Ground-state bootstrap of a loop of three Josephson junctions

Superconducting islands 1 and 2 and the ground, 0, are joined by the junctions 1–0, 1–2 (area 0.75, flux phase π/2) and 2–0. A junction of the default area, 1, has capacitance C and Josephson energy 15, in units of e²/2C. A further capacitance C joins each of 1–0 and 2–0. H = 4nᵀc⁻¹n + V, where c is the capacitance matrix in units of C, nⱼ = −i ∂/∂φⱼ counts Cooper pairs, with no cut-off, and
  V = −15 cos φ₁ − 15 cos φ₂ + 11.25 sin(φ₁ − φ₂).
Bound the ground energy E₀ on both sides.

Bounds, including derived ones, are rounded outwards (lower ones down, upper ones up). Gaps and growth factors come from the printed numbers, and keep two significant digits.

Here c = [2.75, −0.75; −0.75, 2.75], so the charging energy is (11n₁² + 6n₁n₂ + 11n₂²)/7. The ground state is invariant under (φ₁, φ₂) → (−φ₂, −φ₁). For an angle θ, write i[H, θ] = 2κm with [θ, m] = i, and V′ = i[m, V]. The stationarity of m sin tθ is the recursion 2κt⟨m cos tθ m⟩ = ⟨V′ sin tθ⟩ − ½κt³⟨cos tθ⟩. For instance, at t = 1:
  θ = φ₁: κ = 11/7, m = (11n₁ + 3n₂)/11, V′ = (165 sin φ₁ + 45 sin φ₂ + 90 cos(φ₁ − φ₂))/11
    ⟨m cos θ m⟩ = (1155 − 121⟨cos φ₁⟩ + 630⟨sin φ₂⟩ − 1155⟨cos 2φ₁⟩ − 315⟨cos(φ₁ + φ₂)⟩ + 315⟨cos(φ₁ − φ₂)⟩ + 630⟨sin(2φ₁ − φ₂)⟩)/484
  θ = φ₁ − φ₂: κ = 16/7, m = 0.5n₁ − 0.5n₂, V′ = 7.5 sin φ₁ − 7.5 sin φ₂ + 11.25 cos(φ₁ − φ₂)
    ⟨m cos θ m⟩ = (210⟨cos φ₁⟩ + 210⟨cos φ₂⟩ − 64⟨cos(φ₁ − φ₂)⟩ − 210⟨cos(2φ₁ − φ₂)⟩ − 210⟨cos(φ₁ − 2φ₂)⟩ + 315⟨sin(2φ₁ − 2φ₂)⟩)/256

For a real periodic F, H is the local energy ε = (H exp F)/exp F plus a positive form in the operators ∂ⱼ − ∂ⱼF. Take
  F = 1.6 cos φ₁ + 1.6 cos φ₂ − 1.2 sin(φ₁ − φ₂)
  ∂₁F = −1.6 sin φ₁ − 1.2 cos(φ₁ − φ₂)
  ∂₂F = −1.6 sin φ₂ + 1.2 cos(φ₁ − φ₂)
  ε = (−3968 − 8740 cos φ₁ + 1536 sin φ₁ − 8740 cos φ₂ − 1536 sin φ₂ + 1408 cos 2φ₁ + 768 cos(φ₁ + φ₂) − 768 cos(φ₁ − φ₂) + 5955 sin(φ₁ − φ₂) + 1408 cos 2φ₂ − 1536 sin(2φ₁ − φ₂) − 1536 sin(φ₁ − 2φ₂) − 1152 cos(2φ₁ − 2φ₂))/700
A sum of squares proves ε ≥ −29.3, so E₀ ≥ −29.3. With more harmonics,
  F = 1.89 cos φ₁ − 0.45 sin φ₁ + 1.49 cos φ₂ + 0.18 sin φ₂ − 0.68 sin(φ₁ − φ₂) − 0.16 sin(φ₁ − 2φ₂)
  ε = (−747973 − 1703784 cos φ₁ + 63112 sin φ₁ − 1873384 cos φ₂ − 166032 sin φ₂ + 370656 cos 2φ₁ − 187110 sin 2φ₁ + 173826 cos(φ₁ + φ₂) − 19818 sin(φ₁ + φ₂) − 175050 cos(φ₁ − φ₂) + 1508634 sin(φ₁ − φ₂) + 233447 cos 2φ₂ + 28764 sin 2φ₂ − 48960 cos(2φ₁ − φ₂) − 205632 sin(2φ₁ − φ₂) − 19584 cos(φ₁ − 2φ₂) − 299712 sin(φ₁ − 2φ₂) − 81184 cos(2φ₁ − 2φ₂) − 30240 sin(2φ₁ − 2φ₂) − 10944 cos(φ₁ − 3φ₂) − 90592 sin(φ₁ − 3φ₂) − 52224 cos(2φ₁ − 3φ₂) − 11008 cos(2φ₁ − 4φ₂))/140000
Now ε ≥ −28.78, so E₀ ≥ −28.78.

At level L, an operator O combines products of up to L of V's exponentials, and of up to L − 1 with one nⱼ. Every state has ⟨O†O⟩ ≥ 0, and the ground state is stationary and has ⟨O†[H, O]⟩ ≥ 0 too. The least and greatest ⟨H⟩ that they allow bound E₀, by exactly checked semidefinite duals. The gap is from the lower bound to the best trial energy, relative to the zero-point energy, E₀ − min V ≈ 7.66.

L | operators | lower, from ⟨O†O⟩ alone | lower | upper | gap | seconds
1 | 9 | −28.53 | −28.50 | none | 0.043 | 0.05
2 | 33 | −28.1751 | −28.17101 | −27.84 | 6.7×10⁻⁵ | 0.3
3 | 75 | −28.17067 | −28.1705026 | −28.1692 | 3.8×10⁻⁷ | 5

Trial states give E₀ ≤ −27.73 (a product state) and E₀ ≤ −28.1704997 (all |nⱼ| ≤ 15). With constraints left out at level 2:

restriction | lower | distance from the best trial energy grows by
no exponential multiplies an nⱼ | −28.203 | ×64
only multiples of one term's angle | −28.1717 | ×2.4
no product of two exponentials | −28.1794 | ×17
no new operator uses φ₁ or φ₂ | −28.29 | ×230
no new operator uses φ₁ − φ₂ | −28.1722 | ×3.3

The constraints bound other means too. The last two columns are uncertified.

mean of | certified at level 2, with ⟨H⟩ ≤ the trial energy | an optimum of ⟨O†O⟩ ≥ 0 at level 1 | product state
cos φ₁ | [0.80538, 0.80543] | 0.81 | 0.82
sin(φ₁ − φ₂) | [−0.68598, −0.68590] | −0.69 | −0.63
n₁² | [1.29717, 1.29780] | 1.17 | 1.24
n₁n₂ | [−0.43111, −0.43067] | −0.38 | 0 within 10⁻⁴
cos(φ₁ − φ₂) | [0.52706, 0.52713] | 0.53 | 0.52

O = −0.7 cos φ₁ − sin φ₁ + 0.7 cos φ₂ − sin φ₂ has zero mean, ⟨O[H, O]⟩ ≤ 4.793 and ⟨O²⟩ ≥ 0.682, so E₁ − E₀ ≤ 7.028 (diagonalization gives 6.901). With a flux phase of 0 on junction 1–2 instead, level 2 and a trial state put E₀ in [−32.97665, −32.97589], lower by at least 4.80. With a flux phase of π on junction 1–2 instead, level 2 and a trial state put E₀ in [−16.189, −16.171], higher by at least 11.9. The harmonic approximation min V + ½Σω, with min V ≈ −35.833 and ω ≈ 7.32, 8.48, gives −27.933, which is provably too high.